Bounds on ground-state correlations in the Hubbard model on the frustrated diamond chain at n = 2/3

Spin-½ electrons move on an infinite one-dimensional lattice with sites A, B and C in each cell. Each cell's bonds, with the far end's cell offset in brackets, are of two types:
  α (sides): A–B, A–C, B–A(1), C–A(1), with t = 1
  β (short diagonals): B–C, with t = −0.5
Coordination numbers are 4 for A, and 3 for B and C.

  H = −Σ_bonds t T_ij + Σ_sites U d_i,

with T_ij = Σ_σ (c†_iσ c_jσ + h.c.), n_i = n_i↑ + n_i↓ and d_i = n_i↑ n_i↓. Here U = 10. There are n = 2/3 electrons per site, or 2 per cell, and e is the ground-state energy per site. What can be proved about ⟨d(A0)⟩ and ⟨T(B0,C0)⟩ and about other local means, in any ground state averaged over the translations and point symmetries of H? Sites are named by position, so B1 is site B of cell 1.

Bounds and proved ranges are rounded outwards (lower ends down, upper ends up). Percentages and ratios come from the printed numbers.

Averaging also over spin rotations changes none of the means bounded here. The state's expectation values (moments) have the given density, and obey four more kinds of constraint. Minimizing and maximizing a mean over all symmetric moments that do so is a semidefinite program, whose dual certifies the range.

Positivity: ⟨O†O⟩ ≥ 0 for every O on one bond, and for all linear combinations of the following. Operators are taken from windows: those of radius 0 to 3, counted in bonds, around the site A0 hold 1, 5, 7 and 11 sites. The largest supplies c_i; b_i. That of radius 1 supplies S_i; {n_i, n_i²}; c_i c_i; c†_i c_j; c_i c_j; ñ_i c_j; S_i c_j; c†_i c_j c_j; S_i S_j; S_i c_l; ñ_i c_l. Here a pair i, j is a bond; l is two bonds from i; ñ_i = n_i − 1; b_iσ = (2n_i,−σ − 1)c_iσ; S is the spin. Adjoints and all spin components are included. Positivity is also imposed for all O on the sites A0 B0 C0 A1. These involve 641 moments and give e ≥ −0.8037.

Energy: a ground state lies below every trial state. Uncorrelated sites, filled at random so as to minimize just the on-site terms, have energy 0. A Hartree–Fock state (local spins up to 0.35, a net spin of 0.33 per site) gives e ≤ −0.6936. Matrix-product states of bond dimension 16, 40 and 100 give e ≤ −0.7204, −0.7298 and −0.7304. So the moments' energy is held below −0.7304.

Stationarity: ⟨[H, O]⟩ = 0 for every number-conserving O. A search among O of low degree gave 22 independent equations with no new moments, raising the bound to −0.8025. Of four simple examples, the three most violated without stationarity follow. We write P_ij = c†_i↑ c†_i↓ c_j↓ c_j↑ + h.c., X_ij = Σ_σ (c†_iσ c_jσ + h.c.) n_i,−σ, Y_ij = Σ_σ (c†_iσ c_jσ + h.c.)(n_i,−σ − n_j,−σ)², S_ij = ½ c†_i σ c_j + h.c. (σ being the Pauli matrices) and R_kij = c†_k↑ c†_k↓ (c_i↓ c_j↑ + c_j↓ c_i↑) + h.c.
O = Σ_σ c†_iσ c_jσ − h.c., with i = B1, j = A1, gives after merging equivalent terms
  −2⟨n(A1)⟩ + 2⟨n(B1)⟩ + 0.5⟨T(A1,B1)⟩ − 10⟨X(A1,B1)⟩ + 10⟨X(B1,A1)⟩ + ⟨T(B1,C1)⟩ − ⟨T(A1,A2)⟩ + ⟨T(B0,B1)⟩ + ⟨T(C0,B1)⟩ = 0.
From the best trial state's unrounded means these terms are about −1.15, 1.43, 0.29, −0.83, 0.57, −0.19, −0.38, 0.13 and 0.13, which cancel to two decimals. Without stationarity, the moments found at the lowest and highest ⟨d(A0)⟩ make it 0.86 and −1.36.
O = Σ_σ n_i,−σ c†_iσ c_jσ − h.c., with i = A1, j = B1, gives after merging equivalent terms
  4⟨d(A1)⟩ − ⟨n(A1) n(B1)⟩ + 4⟨S(A1)·S(B1)⟩ + 2⟨P(A1,B1)⟩ + 4.5⟨X(A1,B1)⟩ − 5⟨X(B1,A1)⟩ + 5⟨Y(A1,B1)⟩ + ⟨X(A1,A2)⟩ − 0.5⟨n(A1) T(B1,C1)⟩ + 2⟨S(A1)·S(B1,C1)⟩ + ⟨R(A1,B1,C1)⟩ − 0.5⟨n(A1) T(B0,B1)⟩ + 2⟨S(A1)·S(B0,B1)⟩ + ⟨R(A1,B0,B1)⟩ − 0.5⟨n(A1) T(C0,B1)⟩ + 2⟨S(A1)·S(C0,B1)⟩ + ⟨R(A1,C0,B1)⟩ = 0.
Without stationarity, the moments found at the lowest and highest ⟨d(A0)⟩ make it −0.84 and 1.31.
O = Σ_σ n_i,−σ c†_iσ c_jσ − h.c., with i = B1, j = A1, gives after merging equivalent terms
  4⟨d(B1)⟩ − ⟨n(A1) n(B1)⟩ + 4⟨S(A1)·S(B1)⟩ + 2⟨P(A1,B1)⟩ − 5⟨X(A1,B1)⟩ + 5⟨X(B1,A1)⟩ + 5⟨Y(A1,B1)⟩ + ⟨X(B1,C1)⟩ + ⟨X(B0,B1)⟩ + ⟨X(C0,B1)⟩ + 0.25⟨n(B1) T(A1,C1)⟩ − ⟨S(B1)·S(A1,C1)⟩ − 0.5⟨R(B1,A1,C1)⟩ − 0.5⟨n(B1) T(A1,A2)⟩ + 2⟨S(B1)·S(A1,A2)⟩ + ⟨R(B1,A1,A2)⟩ = 0.
Without stationarity, the moments found at the lowest and highest ⟨d(A0)⟩ make it 0.03 and −0.05.

Stability: the state is a ground state of H − μN for some chemical potential μ, so ⟨O†[H − μN, O]⟩ ≥ 0. This is imposed for linear combinations of one-site operators from the window of radius 1. Since μ is unknown, they have to conserve N. For Hermitian O it is the sum rule ⟨[O, [H, O]]⟩ ≥ 0:
  O = d(A0) gives 4⟨X(A0,B0)⟩ ≥ 0;
  O = n(A0) gives 4⟨T(A0,B0)⟩ ≥ 0.

The table has the proved ranges as constraints are added, and then as some are weakened again.
constraints | ⟨d(A0)⟩ | ⟨T(B0,C0)⟩ | seconds
single bonds and energy | 0.0000 to 0.3390 | −1.652 to 1.452 | 0.1
positivity and energy | 0.0000 to 0.0607 | −0.725 to 0.549 | 6
+ stationarity | 0.0000 to 0.0349 | −0.637 to 0.491 | 6
+ stability | 0.0000 to 0.0349 | −0.637 to 0.491 | 6
all four, with the mean-field ceiling −0.6936 | 0.0000 to 0.0444 | −0.679 to 0.642 | 6
no energy ceiling | 0.0000 to 0.5717 | −1.010 to 0.942 | 5
no energy ceiling and no stability | 0.0000 to 0.8420 | −1.011 to 1.011 | 6
For ⟨d(A0)⟩, stationarity narrows the range by 43%. With no ceiling it is 16 times as wide, and there stability cuts 32% of the range. For ⟨T(B0,C0)⟩, stationarity narrows the range by 11%. With no ceiling it is 1.7 times as wide.

With all constraints, the proved ranges are these, beside uncertified values.
mean | bonds apart | proved range | best trial state | mean field
⟨n(A0)⟩ | 0 | 0.462 to 0.732 | 0.574 | 0.607
⟨n(B0)⟩ | 0 | 0.634 to 0.769 | 0.713 | 0.696
⟨d(A0)⟩ | 0 | 0.0000 to 0.0349 | 0.0132 | 0.0000
⟨d(B0)⟩ | 0 | 0.000 to 0.015 | 0.004 | 0.000
⟨T(B0,C0)⟩ | 1 | −0.637 to 0.491 | −0.190 | −0.607
⟨T(A0,B0)⟩ | 1 | 0.474 to 0.701 | 0.578 | 0.444
⟨T(B0,C1)⟩ | 2 | −0.450 to 0.716 | 0.130 | 0.052
⟨S(B0)·S(C0)⟩ | 1 | −0.369 to 0.132 | 0.045 | 0.098
⟨S(A0)·S(B0)⟩ | 1 | −0.156 to 0.088 | −0.057 | 0.093
⟨S(B0)·S(B1)⟩ | 2 | −0.459 to 0.152 | −0.105 | 0.121
⟨n(B0) n(C0)⟩ | 1 | 0.320 to 0.577 | 0.478 | 0.393
⟨n(A0) n(B0)⟩ | 1 | 0.297 to 0.444 | 0.353 | 0.373
⟨n(B0) n(C1)⟩ | 2 | 0.260 to 0.660 | 0.500 | 0.484
⟨P(A0,B0)⟩ | 1 | −0.006 to 0.024 | 0.007 | 0.000
⟨P(B0,C0)⟩ | 1 | −0.021 to 0.022 | −0.001 | 0.000

The sign of the spin correlation is left open for ⟨S(B0)·S(C0)⟩, ⟨S(A0)·S(B0)⟩ and ⟨S(B0)·S(B1)⟩. The ranges exclude the mean-field value of ⟨T(A0,B0)⟩ and ⟨S(A0)·S(B0)⟩. The energy itself is known to 9.9% of the 0.7304 gained over the uncorrelated sites: −0.8025 ≤ e ≤ −0.7304.